Effective mass along ∇x from the ground state's density, in a body-centred orthorhombic lattice with space group Iba2

In the infinite continuum, H = −∇² + (∇²√ρ)/√ρ has ground state √ρ, where

ρ = 1 + 0.25 C₁ − 0.2 C₂ − 0.8 C₃
C₁ = cos x cos y
C₂ = sin 2z
C₃ = sin x sin 2y cos z

The coordinates are the phases of the reciprocal basis vectors, in which ∇² = ∂x² + 0.75∂y² + 1.25∂z². For small k along ∇x the lowest band is φ|k|². Bound φ = m/m*, which is also a mean-field condensate's superfluid fraction at this density.

Bounds and percentage ranges are rounded outwards (lower limits down, upper ones up). Percentages come from the printed numbers.

For periodic u, the state √ρ exp(iκ(x + u)) has energy κ²J, where J = ⟨ρ|∇(x + u)|²⟩ is a mean over the cell. The best u is exact to order κ², so φ = min J. Subdividing the cell proves 0.09 ≤ ρ ≤ 1.91, so φ ≥ 0.09. By Cauchy–Schwarz, any conserved current also gives a lower bound. A uniform one gives φ ≥ 1/⟨1/ρ⟩ ≥ 0.83, and straight streamlines (Leggett) the mean of each line's harmonic mean, φ ≥ 0.88. At fixed x, ρ averages to 1, so no u(x) improves on φ ≤ 1.

Any u has a residual r = ∇·ρ∇(x + u), and correcting it would lower J by exactly ⟨r (−∇·ρ∇)⁻¹ r⟩. Replacing ρ there by its extremes puts the minimum between J − R/0.09 and J − R/1.91, where R = ⟨r (−∇²)⁻¹ r⟩. These 14 waves are needed, with −∇²f = tf:

wave | t | mean square
f₁ = sin x cos y | 1.75 | 1/4
f₂ = cos x sin 2y cos z | 5.25 | 1/8
f₃ = sin y cos z | 2 | 1/4
f₄ = sin 2x | 4 | 1/2
f₅ = cos x sin 2y sin z | 5.25 | 1/8
f₆ = cos 2x sin y cos z | 6 | 1/8
f₇ = sin x cos y sin 2z | 6.75 | 1/8
f₈ = sin 2x cos 2y | 7 | 1/4
f₉ = sin 3y cos z | 8 | 1/4
f₁₀ = sin 2x cos 2z | 9 | 1/4
f₁₁ = cos 2x sin 3y cos z | 12 | 1/8
f₁₂ = cos x sin 2y sin 3z | 15.25 | 1/8
f₁₃ = sin 2x cos 4y | 16 | 1/4
f₁₄ = sin 2x cos 4y cos 2z | 21 | 1/8

∇x·∇C₁ = −f₁, ∇x·∇C₂ = 0 and ∇x·∇C₃ = f₂. So u = 0 has r = −0.25 f₁ − 0.8 f₂ and R = 0.25²×(1/4)/1.75 + 0.8²×(1/8)/5.25 ≈ 0.02417, giving 0.731 ≤ φ ≤ 0.988, which gains nothing from below. Next vary u in f₁ and f₂.

−∇·(C₁∇f₁) = (1/2) f₄ + (7/8) f₈
−∇·(C₂∇f₁) = (7/4) f₇
−∇·(C₃∇f₁) = −(3/16) f₃ − (5/16) f₆ + (9/16) f₉ − (17/16) f₁₁
−∇·(C₁∇f₂) = (11/16) f₃ + (19/16) f₆ + (23/16) f₉ + (31/16) f₁₁
−∇·(C₂∇f₂) = (11/8) f₅ + (31/8) f₁₂
−∇·(C₃∇f₂) = (1/4) f₄ + (9/16) f₁₀ − f₁₃ − (21/16) f₁₄

With coefficients c₁ and c₂, J = 1 + 0.125 c₁ + 0.2 c₂ + 0.4375 c₁² + 0.65625 c₂². Near its minimum, u = −0.14 f₁ − 0.15 f₂ has J ≈ 0.97584 and
r = −0.005 f₁ − 0.0125 f₂ + 0.04678125 f₃ − 0.0125 f₄ − 0.04125 f₅ + 0.07953125 f₆ − 0.049 f₇ + 0.030625 f₈ − 0.00909375 f₉ − 0.0675 f₁₀ + 0.19165625 f₁₁ − 0.11625 f₁₂ + 0.12 f₁₃ + 0.1575 f₁₄.
Then R ≈ 0.00155 (its largest parts being 25% from f₁₁, 18% from f₃ and 15% from f₁₃), so 0.958 ≤ φ ≤ 0.976. The best u has the symmetry of ∇x·∇ρ, and all such waves up to a cutoff give:

symmetrized waves in u | J ≤ | φ ≥ | φ ≤ | width/(1 − φ) | time
6 with t ≤ 5.25 | 0.976 | 0.961 | 0.975 | 54% | 1 ms
14 with t ≤ 8 | 0.976 | 0.963 | 0.975 | 46% | 0.8 ms
31 with t ≤ 14.75 | 0.9747 | 0.9678 | 0.9744 | 25% | 1 ms
70 with t ≤ 24.25 | 0.97397 | 0.97303 | 0.97393 | 3.4% | 6 ms
154 with t ≤ 43.75 | 0.97387 | 0.97369 | 0.97386 | 0.65% | 8 ms
341 with t ≤ 72.75 | 0.973843 | 0.973813 | 0.973841 | 0.11% | 21 ms
475 with t ≤ 91.75 | 0.973840 | 0.973827 | 0.973839 | 0.046% | 25 ms

So 1.026863 ≤ m*/m ≤ 1.026877. The table's percentages take 1 − φ as 0.026161. Second order in ρ − 1 gives 1 − 0.02417, which is provably too high, by 7.6% to 7.7% of 1 − φ. Along ∇y, φ lies in [0.9419, 0.9421], so that direction is heavier. Along ∇z, φ lies in [0.9572, 0.9574], so that direction is heavier.

Changing the modulation gives:

ρ | second order | certified φ
1 + 0.125 C₁ − 0.1 C₂ − 0.4 C₃ | 0.9940 | [0.9938, 0.9939]
1 − 0.2 C₂ − 0.8 C₃ | 0.9848 | [0.9837, 0.9838]
1 + 0.25 C₁ − 0.8 C₃ | 0.9758 | [0.9741, 0.9742]
1 + 0.25 C₁ − 0.2 C₂ | 0.9911 | [0.9909, 0.9910]